Contact forces on a line: energy bounds for AABB and AAABB with masses 1 : 1

Particles on a continuous line, at zero total momentum, have H = Σpᵢ²/2mᵢ − Σgᵢⱼ δ(xᵢ − xⱼ), with ħ = 1, masses m_A = 1 and m_B = 1, and couplings g_AA = 0, g_AB = 3 and g_BB = 1. Like particles are bosons. Bound the bottom E of the spectrum of AABB and AAABB, and test its stability.

Bounds given as decimals are rounded outwards (lower ones down, upper ones up), and decimal values of ε down. Percentages come from the printed numbers.

Pairs. If the kinetic energy is shared out as Σaᵢⱼpᵢⱼ², with pᵢⱼ conjugate to xᵢ − xⱼ, each attractive pair contributes at least −g²/4a. With μ the reduced mass, the naive a = 1/[2μ(N − 1)], for N particles, drops the pairs' overall motion, and Hall and Post's a = (mᵢ + mⱼ)/(2μΣm) does not. Their optimized version also mixes spectators' momenta into each pᵢⱼ (particles are numbered alphabetically). Percentages are gaps to the best upper bound, relative to its size.
For AABB, the attractive pairs AB and BB get a = (1/3, 1/3) and E ≥ 4 × (−27/4) − 3/4 = −111/4 (121%), or a = (1/2, 1/2) and E ≥ 4 × (−9/2) − 1/2 = −37/2 (48%). With p₁₃ = (p₁ − p₃)/2 − (5/46)p₂ + (7/230)p₄ and p₃₄ = (p₃ − p₄)/2, the shares can be a = (0.67467, 0.24068), rounded down, and E ≥ −14.38 (15%).
For AAABB, the attractive pairs AB and BB get a = (1/4, 1/4) and E ≥ 6 × (−9) − 1 = −55 (177%), or a = (2/5, 2/5) and E ≥ 6 × (−45/8) − 5/8 = −275/8 (73%). With p₁₄ = (p₁ − p₄)/2 − (1/7)(p₂ + p₃) − (1/28)p₅ and p₄₅ = (p₄ − p₅)/2, the shares can be a = (0.6032, 0.2197), rounded down, and E ≥ −23.52 (18%).

Orderings. Cut space into the orderings of the particles, and split each contact's g into shares y and y′ for the two orderings that meet there. In one ordering, give the particles numbers u that step up by y from left to right. Completing the squares |∂ᵢΨ + 2mᵢuᵢΨ|², with Σmu shifted to 0, absorbs those shares and leaves the energy ε = −2[Σmu² − (Σmu)²/Σm], so E ≥ min ε. One choice is y = g/2. Another is Barta's, 2mᵢuᵢ = −∂ᵢ ln ψ for ψ = exp(−Σκᵢⱼ|xᵢ − xⱼ|) with κ = μg, and then ε is ψ's local energy. Mirror images are counted together.
For AABB, κ = 0 (AA), 3/2 (AB) and 1/2 (BB).
ordering | ε for y = g/2 | 2mu from ψ | its ε
AABB | −51/8 | −3, −3, 5/2, 7/2 | −73/4
ABAB | −45/2 | −3, −1/2, 0, 7/2 | −43/4
ABBA | −25/2 | −3, −1/2, 1/2, 3 | −37/4
BAAB | −9 | −7/2, 0, 0, 7/2 | −49/4
Halving is limited by ABAB, where u = (0, 3/2, 3, 9/2) and E ≥ −2[63/2 − 9²/4] = −45/2 (80%). Barta's choice is limited by AABB, and gives E ≥ −73/4 (46%).
For AAABB, κ = 0 (AA), 3/2 (AB) and 1/2 (BB).
ordering | ε for y = g/2 | 2mu from ψ | its ε
AAABB | −38/5 | −3, −3, −3, 4, 5 | −34
AABAB | −153/5 | −3, −3, 1, 0, 5 | −22
AABBA | −87/5 | −3, −3, 1, 2, 3 | −16
ABAAB | −117/5 | −3, −2, 0, 0, 5 | −19
ABABA | −45 | −3, −2, 0, 2, 3 | −13
BAAAB | −9 | −5, 0, 0, 0, 5 | −25
Halving is limited by ABABA, where u = (0, 3/2, 3, 9/2, 6) and E ≥ −2[135/2 − 15²/5] = −45 (126%). Barta's choice is limited by AAABB, and gives E ≥ −34 (71%).

Best shares. Maximizing min ε, with y + y′ ≥ g at each contact, is a convex problem, whose solution is rounded here. The last column compares its multipliers with the orderings' probabilities in the best one-term trial state, each rounded so that they add up to 1. For AABB:
ordering | y | ε | probability
AABB | 0, 2.24, 0.5 | −12.66 | 0.300 / 0.253
ABAB | 1.22, 0.76, 1.49 | −12.66 | 0.353 / 0.373
ABBA | 1.51, 0.5, 1.51 | −12.65 | 0.181 / 0.204
BAAB | 1.78, 0, 1.78 | −12.68 | 0.166 / 0.170
So E ≥ −12.68, and with six decimals in y, E ≥ −12.66 (1.0%, 0.05 s).
For AAABB:
ordering | y | ε | probability
AAABB | 0, 0, 2.64, 0.5 | −20.30 | 0.163 / 0.124
AABAB | 0, 1.64, 0.36, 1.81 | −20.22 | 0.200 / 0.186
AABBA | 0, 1.95, 0.5, 1.19 | −20.26 | 0.228 / 0.258
ABAAB | 0.75, 1.36, 0, 2.06 | −20.30 | 0.205 / 0.210
ABABA | 0.94, 1.05, 1.05, 0.94 | −20.26 | 0.121 / 0.146
BAAAB | 2.25, 0, 0, 2.25 | −20.25 | 0.083 / 0.076
So E ≥ −20.30, and with six decimals in y, E ≥ −20.26 (1.9%, 0.03 s).

Upper bounds. The state exp(−Σ c × gap between neighbours) is continuous if each rate c depends only on the two groups that the gap separates, and an ordering then has weight Π1/c, as does its mirror image.
For AABB, ψ has c = 3 (A|ABB), 7/2 (B|AAB), 6 (AA|BB) and 7/2 (AB|AB), and the weighted mean of its ε gives E ≤ −12.34. Rates (3.2, 3.5, 5.6, 3.8) give −12.47, and a sum of six such terms gives −12.53 (2.0 s).
For AAABB, ψ has c = 3 (A|AABB), 5 (B|AAAB), 6 (AA|ABB), 5 (AB|AAB) and 9 (BB|AAA), and the weighted mean of its ε gives E ≤ −19.43. Rates (3.4, 4.7, 6.1, 5.4, 8.1) give −19.83, and a sum of six such terms gives −19.88 (0.8 s).

Result. The same method bounds the fragments, whose energies are the break-up thresholds. For AABB, −12.66 ≤ E ≤ −12.53. The thresholds obey E(ABB) ≥ −5.82, E(AAB) ≥ −4.83, E(AB) + E(AB) ≥ −4.50 and E(BB) + E(AA) ≥ −0.25, so AABB is stable by at least 6.7. For AAABB, −20.26 ≤ E ≤ −19.88. The thresholds obey E(AABB) ≥ −12.66, E(AAAB) ≥ −7.60, E(AAB) + E(AB) ≥ −7.08 and E(ABB) + E(AA) ≥ −5.82, and the rest are no lower than the last, so AAABB is stable by at least 7.2.